Sums of squares for a spin-½ chain with XZX and ZZ terms

Each site n ∈ ℤ has a spin ½, with Pauli matrices Xₙ, Yₙ, Zₙ, and

H = Σₙ [XₙZₙ₊₁Xₙ₊₂ + 0.5 ZₙZₙ₊₁].

Bound the ground-state energy per site, e, by writing H as a constant plus squares.

Bounds are rounded outwards (lower ones down, upper ones up), but values after ≈ are rounded to the nearest. Gaps come from the printed numbers, unless stated otherwise.

Term by term, e ≥ −1.5. Anticommuting terms do better: (X₁Z₂X₃ + 0.5Z₁Z₂)² = 1.25, so e ≥ −√1.25 ≥ −1.119.

A square A†A has a nonnegative mean, and a Pauli string's lies in [−1, 1]. Write ≃ for equality once summed over translates.
A = 8 + 2Z₁Z₂ + 2Z₃Z₄ + 7X₁Z₂X₃ has A†A = 121 + 32Z₁Z₂ + 32Z₃Z₄ + 112X₁Z₂X₃ + 8Z₁Z₂Z₃Z₄ ≃ 121 + 64Z₁Z₂ + 112X₁Z₂X₃ + 8Z₁Z₂Z₃Z₄.
B = 2 + 8Z₂Z₃ − 2Z₄Z₅ + 7iX₁Y₃ has B†B = 121 + 32Z₂Z₃ − 8Z₄Z₅ + 112X₁Z₂X₃ − 32Z₂Z₃Z₄Z₅ ≃ 121 + 24Z₁Z₂ + 112X₁Z₂X₃ − 32Z₁Z₂Z₃Z₄.
The summand of H is then ≃ (1/140) A†A + (1/560) B†B − 121/112, so e ≥ −121/112 ≈ −1.0804.

A better choice:
C = 1 − Z₁Z₂ + 8Z₂Z₃ − 2Z₄Z₅ + 8iX₁Y₃ − iY₁X₃ has C†C = 135 − 2Z₁Z₂ + 16Z₂Z₃ − 4Z₄Z₅ − 32Z₁Z₃ + 130X₁Z₂X₃ + 32Y₁Z₂Y₃ − 32Z₂Z₃Z₄Z₅ + 4Z₁Z₂Z₄Z₅ ≃ 135 + 10Z₁Z₂ − 32Z₁Z₃ + 130X₁Z₂X₃ + 32Y₁Z₂Y₃ − 32Z₁Z₂Z₃Z₄ + 4Z₁Z₂Z₄Z₅.
D = 5 + Z₂Z₃ + iY₁X₃ − 3Z₁Z₃ − 4X₁Z₂X₃ + 9X₃Z₄X₅ has D†D = 133 + 2Z₁Z₂ + 10Z₂Z₃ − 30Z₁Z₃ − 40X₁Z₂X₃ − 26Y₁Z₂Y₃ + 90X₃Z₄X₅ − 72X₁Z₂Z₄X₅ ≃ 133 + 12Z₁Z₂ − 30Z₁Z₃ + 50X₁Z₂X₃ − 26Y₁Z₂Y₃ − 72X₁Z₂Z₄X₅.
E = 1 + 9Z₁Z₂ − 3Z₄Z₅ + 8iY₁X₃ − X₃Z₄X₅ has E†E = 156 + 18Z₁Z₂ − 6Z₄Z₅ + 144X₁Z₂X₃ − 2X₃Z₄X₅ − 54Z₁Z₂Z₄Z₅ − 18Z₁Z₂X₃Z₄X₅ ≃ 156 + 12Z₁Z₂ + 142X₁Z₂X₃ − 54Z₁Z₂Z₄Z₅ − 18Z₁Z₂X₃Z₄X₅.
F = 6 + Z₂Z₃ + Z₃Z₄ + 4X₁Z₂X₃ − X₂Z₃X₄ + 3X₃Z₄X₅ has F†F = 64 + 12Z₂Z₃ + 12Z₃Z₄ + 2Z₂Z₄ + 48X₁Z₂X₃ − 12X₂Z₃X₄ + 36X₃Z₄X₅ − 8X₁Y₂Y₃X₄ − 6X₂Y₃Y₄X₅ + 24X₁Z₂Z₄X₅ ≃ 64 + 24Z₁Z₂ + 2Z₁Z₃ + 72X₁Z₂X₃ − 14X₁Y₂Y₃X₄ + 24X₁Z₂Z₄X₅.
G = 11 + Z₁Z₂ + 2Z₂Z₃ + 2Z₃Z₄ + 2Z₄Z₅ + 9X₂Z₃X₄ + X₃Z₄X₅ has G†G = 216 + 22Z₁Z₂ + 44Z₂Z₃ + 44Z₃Z₄ + 44Z₄Z₅ + 4Z₁Z₃ + 8Z₂Z₄ + 8Z₃Z₅ + 198X₂Z₃X₄ + 22X₃Z₄X₅ + 4Z₁Z₂Z₃Z₄ + 18X₂Y₃Y₄X₅ + 8Z₂Z₃Z₄Z₅ + 4Z₁Z₂Z₄Z₅ + 2Z₁Z₂X₃Z₄X₅ ≃ 216 + 154Z₁Z₂ + 20Z₁Z₃ + 220X₁Z₂X₃ + 18X₁Y₂Y₃X₄ + 12Z₁Z₂Z₃Z₄ + 4Z₁Z₂Z₄Z₅ + 2Z₁Z₂X₃Z₄X₅.
The summand of H is then ≃ 0.0008 C†C + 0.001 D†D + 0.00025 E†E + 0.0032 F†F + 0.00259 G†G − 1.04424 + 0.00134 Z₁Z₂ − 0.0026 Z₁Z₃ + 0.0103 X₁Z₂X₃ + 0.0004 Y₁Z₂Y₃ − 0.00182 X₁Y₂Y₃X₄ − 0.00548 Z₁Z₂Z₃Z₄ − 0.0048 X₁Z₂Z₄X₅ − 0.00006 Z₁Z₂Z₄Z₅ − 0.00068 Z₁Z₂X₃Z₄X₅, so e ≥ −1.07172, after subtracting the sizes of the leftover strings.

Matrix-product states of bond dimension χ give e ≤ −0.99999 (χ = 2), −1.0320 (χ = 4) and −1.0322 (χ = 8 to 32). From its unrounded means, the best has ⟨C†C⟩ = 6.8, ⟨D†D⟩ = 11.8, ⟨E†E⟩ = 14, ⟨F†F⟩ = 0.77 and ⟨G†G⟩ = 2.2. With their weights these contribute 0.0054 + 0.0118 + 0.0035 + 0.0025 + 0.0057 = 0.0289 to its excess of about 0.0395 over −1.07172, and the leftover strings the rest. The best product state found has −0.6250, which puts the correlation energy at about 0.4072. Gaps to −1.0322 below are fractions of that.

A semidefinite program finds the best squares built from all strings, of limited length, in a window of sites, with leftover terms of H bounded by their size:

most factors | most sites spanned | window | strings | e ≥ | gap | time
1 | 1 | 4 | 13 | −1.5 | 115% | 0.01 s
1 | 1 | 12 | 37 | −1.5 | 115% | 0.01 s
2 | 2 | 4 | 40 | −1.119 | 21% | 0.01 s
2 | 2 | 10 | 112 | −1.055 | 5.6% | 0.03 s
2 | 3 | 6 | 100 | −1.047 | 3.6% | 0.02 s
3 | 3 | 4 | 112 | −1.119 | 21% | 0.02 s
3 | 3 | 6 | 208 | −1.0383 | 1.5% | 0.06 s
2 | 3 | 10 | 184 | −1.043 | 2.7% | 0.06 s
3 | 3 | 8 | 304 | −1.0353 | 0.76% | 0.2 s
3 | 3 | 12 | 496 | −1.0334 | 0.29% | 0.7 s
3 | 4 | 6 | 397 | −1.0371 | 1.2% | 0.2 s
4 | 4 | 6 | 640 | −1.0371 | 1.2% | 0.6 s
4 | 4 | 8 | 1024 | −1.0349 | 0.66% | 6 s

So −1.0334 ≤ e ≤ −1.0322. The lower bound comes from the row (3, 3, 12), by a separate certificate that is not printed. The row (3, 3, 8) falls from −1.0353 to −1.0358 when the squares may not use XₙXₙ₊₁ anywhere, −1.0354 without XₙYₙ₊₁, −1.0354 without YₙXₙ₊₁, −1.0354 without XₙYₙ₊₁Xₙ₊₂ and −1.0354 without Xₙ. Dropping the identity, XₙZₙ₊₁ or ZₙXₙ₊₁ alone widens its unrounded gap by under 3%. Other strings, which it uses no more than these, were not tested.

uncertified mean | best row's optimum | trial state
XₙZₙ₊₁Xₙ₊₂ | −0.961 | −0.966
ZₙZₙ₊₁ | −0.144 | −0.134
ZₙZₙ₊₂ | 0.067 | 0.043
YₙZₙ₊₁Yₙ₊₂ | 0.045 | 0.025
XₙYₙ₊₁Yₙ₊₂Xₙ₊₃ | 0.976 | 0.981
ZₙZₙ₊₁Zₙ₊₂Zₙ₊₃ | 0.042 | 0.027
XₙZₙ₊₁Zₙ₊₃Xₙ₊₄ | 0.958 | 0.964
ZₙZₙ₊₁Zₙ₊₃Zₙ₊₄ | 0.052 | 0.021
ZₙZₙ₊₁Xₙ₊₂Zₙ₊₃Xₙ₊₄ | 0.132 | 0.124